18 spin-polarized electrons on Haldane's sphere at 2l = 40 with Coulomb repulsion in the n = 1 level

N = 18 spin-polarized electrons share the 41 orbitals of one Landau level on a sphere, a finite shell with l = 20. That is one flux quantum below the value 2l = (5/2) N − 4 of Jain's ν = 2/5 state. With n_m the number of pairs of angular momentum 2l − m (m odd), and Haldane's pseudopotentials V_m as coefficients,
H = 0.444 n₁ + 0.3431 n₃ + 0.2559 n₅ + 0.2161 n₇ + 0.1919 n₉ + 0.1754 n₁₁ + 0.1633 n₁₃ + 0.1541 n₁₅ + 0.1468 n₁₇ + 0.1409 n₁₉ + 0.1362 n₂₁ + 0.1323 n₂₃ + 0.1291 n₂₅ + 0.1264 n₂₇ + 0.1243 n₂₉ + 0.1226 n₃₁ + 0.1212 n₃₃ + 0.1202 n₃₅ + 0.1195 n₃₇ + 0.1192 n₃₉.
These are the rounded values for 1/r (in units of e²/εℓ) in the n = 1 Landau level, with r the chord in magnetic lengths ℓ and radius √19. There is no neutralizing background. Bound the ground-state energy E.

Bounds are rounded outwards (lower ones down, upper ones up), and the certificate's constant down. Gaps come from the printed numbers, and the shares of the excess are rounded to sum to 100%.

The 20 numbers n_m ≥ 0 sum to 153. Spread evenly over the pair states they give 32.200, the mean energy of all 2.0×10¹¹ states. The occupations 11000000001111111110000000000001111111000 of the L_z orbitals give E ≤ 30.799. An unrestricted determinant (0.6 s) gives E ≤ 30.712. Gaps to the best upper bound are given as shares of the 1.488 gained below that mean.

Minimizing ⟨H⟩ over mean n_m, under conditions that every state obeys, bounds E from below. The rank-k density multipole has the square G_k = 18 + 2 Σ R_k(m) n_m ≥ 0, where the 6j symbol in R_k(m) = 41(−1)^m{20 20 40−m; 20 20 k} makes it a polynomial in x = (40 − m)(41 − m)/840 − 1: R₁ = x, R₂ = (840 x² + x − 280)/559.
With G₁ alone, the minimum 25.546 has n₁₁ = 882/19 and n₁₃ ≈ 106.58, where R₁ ≈ 0.036, −0.100 and G₁ = 0. Dually, with rounded multipliers, every V_m ≥ 0.1722 + 0.0892 R₁, and Σ R_k n_m ≥ −9, so E ≥ 153·0.1722 − 9·0.0892 ≥ 25.543.
With G₁ and G₂ alone, the minimum 27.811 has n₇ ≈ 48.71, n₉ ≈ 66.76 and n₃₉ ≈ 37.52, where R₂ ≈ −0.331, −0.451, 0.993 and G₁ = G₂ = 0. Dually, again with rounded multipliers, every V_m ≥ 0.1915 + 0.1196 R₁ + 0.0473 R₂, so E ≥ 153·0.1915 − 9·0.1669 ≥ 27.797.
With G₁, …, G₃ alone, the minimum 29.320 has n₅ ≈ 59.97, n₇ ≈ 18.98, n₂₁ ≈ 19.54 and n₂₃ ≈ 54.51, where R₃ ≈ −0.439, −0.413, 0.413, 0.314 and G₁ = G₂ = G₃ = 0.
With G₁, …, G₄ alone, the minimum 29.909 has n₁ ≈ 5.01, n₅ ≈ 60.10, n₁₇ ≈ 43.05, n₁₉ ≈ 29.48 and n₃₉ ≈ 15.36, where R₄ ≈ 0, −0.300, −0.001, −0.202, 0.976 and G₁ = G₂ = G₃ = G₄ = 0.
Each row gives the bound, and the multipole that its minimum violates most, both from unrounded n_m.
conditions | E ≥ | gap | worst multipole | time
G_k, k ≤ 1 | 25.546 | 347% | G₂ = −132 | <1 ms
G_k, k ≤ 2 | 27.811 | 195% | G₃ = −131 | 1 ms
G_k, k ≤ 3 | 29.320 | 94% | G₄ = −78 | 2 ms
G_k, k ≤ 4 | 29.909 | 54% | G₁₁ = −46 | 3 ms
G_k, k ≤ 5 | 30.025 | 46% | G₉ = −32 | 4 ms
G_k, k ≤ 6 | 30.025 | 46% | G₉ = −32 | 5 ms
G_k, k ≤ 8 | 30.027 | 46% | G₉ = −48 | 6 ms
G_k, k ≤ 10 | 30.042 | 45% | G₁₁ = −33 | 9 ms
G_k, k ≤ 12 | 30.048 | 45% | G₁₈ = −16 | 10 ms
G_k, k ≤ 16 | 30.048 | 45% | G₁₇ = −21 | 30 ms
G_k, k ≤ 20 | 30.050 | 44% | G₂₁ = −17 | 40 ms
G_k, k ≤ 28 | 30.051 | 44% | G₃₄ = −6.1 | 0.2 s
G_k, k ≤ 40 | 30.052 | 44% | all ≥ 0 | 0.3 s
Onsager's choice, subtracting the potential's own multipole expansion, gives 28.270 (gap 164%).

A rounded certificate for the full linear program subtracts
0.08428 G₁ + 0.05478 G₂ + 0.02897 G₃ + 0.01148 G₄ + 0.00267 G₅ + 0.00042 G₈ + 0.0005 G₉ + 0.00022 G₁₀ + 0.0002 G₁₇ + 0.00039 G₁₈ + 0.00032 G₁₉ + 0.00029 G₂₀ + 0.00007 G₂₁ + 0.00008 G₃₃ + 0.00013 G₃₄
from H, leaving the constant −3.326400 and pair energies ≥ 0.218136. So E ≥ 153·0.218136 − 3.326400 ≥ 30.048. The best trial state's excess of 0.664 over that sits, by unrounded values, in n₃ (26%), G₂ (19%), G₃ (17%), G₅ (11%), G₄ (11%) and G₁ (11%), with the other 5% in smaller terms. The unrounded certificate, which isn't printed, proves the stronger 30.052.

For cubic O, O†O + OO† has no three-body part, so it constrains the n_m too. Its positivity for O = a†a†a† (T1: 55 blocks up to 7×7, 0.2 s) gives 30.198 (gap 35%). Adding O = a†a†a (T2: 59 blocks up to 20×20, 0.5 s) gives 30.376 (gap 23%). In all, 30.376 ≤ E ≤ 30.712, with the lower bound from the run with T2, whose own certificate isn't printed.

The mean n_m for m ≤ 19 at each optimum, and the structure factor from all the unrounded n_m (uncertified):
m | x | spread evenly | linear program | + T1, T2 | best trial
1 | 0.86 | 14.74 | 8.65 | 8.75 | 10.43
3 | 0.67 | 13.99 | 0 | 7.99 | 10.19
5 | 0.50 | 13.25 | 38.07 | 22.98 | 15.38
7 | 0.34 | 12.50 | 16.69 | 16.02 | 16.45
9 | 0.18 | 11.75 | 6.53 | 11.32 | 14.69
11 | 0.04 | 11.01 | 3.30 | 8.60 | 10.93
13 | −0.10 | 10.26 | 3.83 | 7.78 | 8.65
15 | −0.23 | 9.52 | 4.91 | 8.54 | 7.74
17 | −0.34 | 8.77 | 11.93 | 9.70 | 7.47
19 | −0.45 | 8.02 | 23.25 | 9.94 | 7.75
G_k/18 for k = 1, …, 12, linear program: 0, 0, 0, 0, 0, 4.50, 0.003, 0, 0, 0, 0.24, 2.04.
+ T1, T2: 0.00, 0.03, 0.09, 0.22, 1.06, 1.78, 0.72, 0.47, 0.39, 0.51, 0.74, 0.98.
Best trial: 0.05, 0.13, 0.22, 0.35, 1.52, 0.82, 0.51, 0.59, 0.62, 0.72, 0.72, 0.73.

Adding ⟨H⟩ ≤ 30.712 and extremizing each quantity proves that every ground state has 2.90 ≤ ⟨n₁⟩ ≤ 14.54, 3.52 ≤ ⟨n₃⟩ ≤ 26.50, 0.96 ≤ ⟨G₅⟩ ≤ 44.15 and G₁ ≤ 3.96. As L(L + 1) = 420 G₁, its angular momentum is L ≤ 40, out of a possible 207.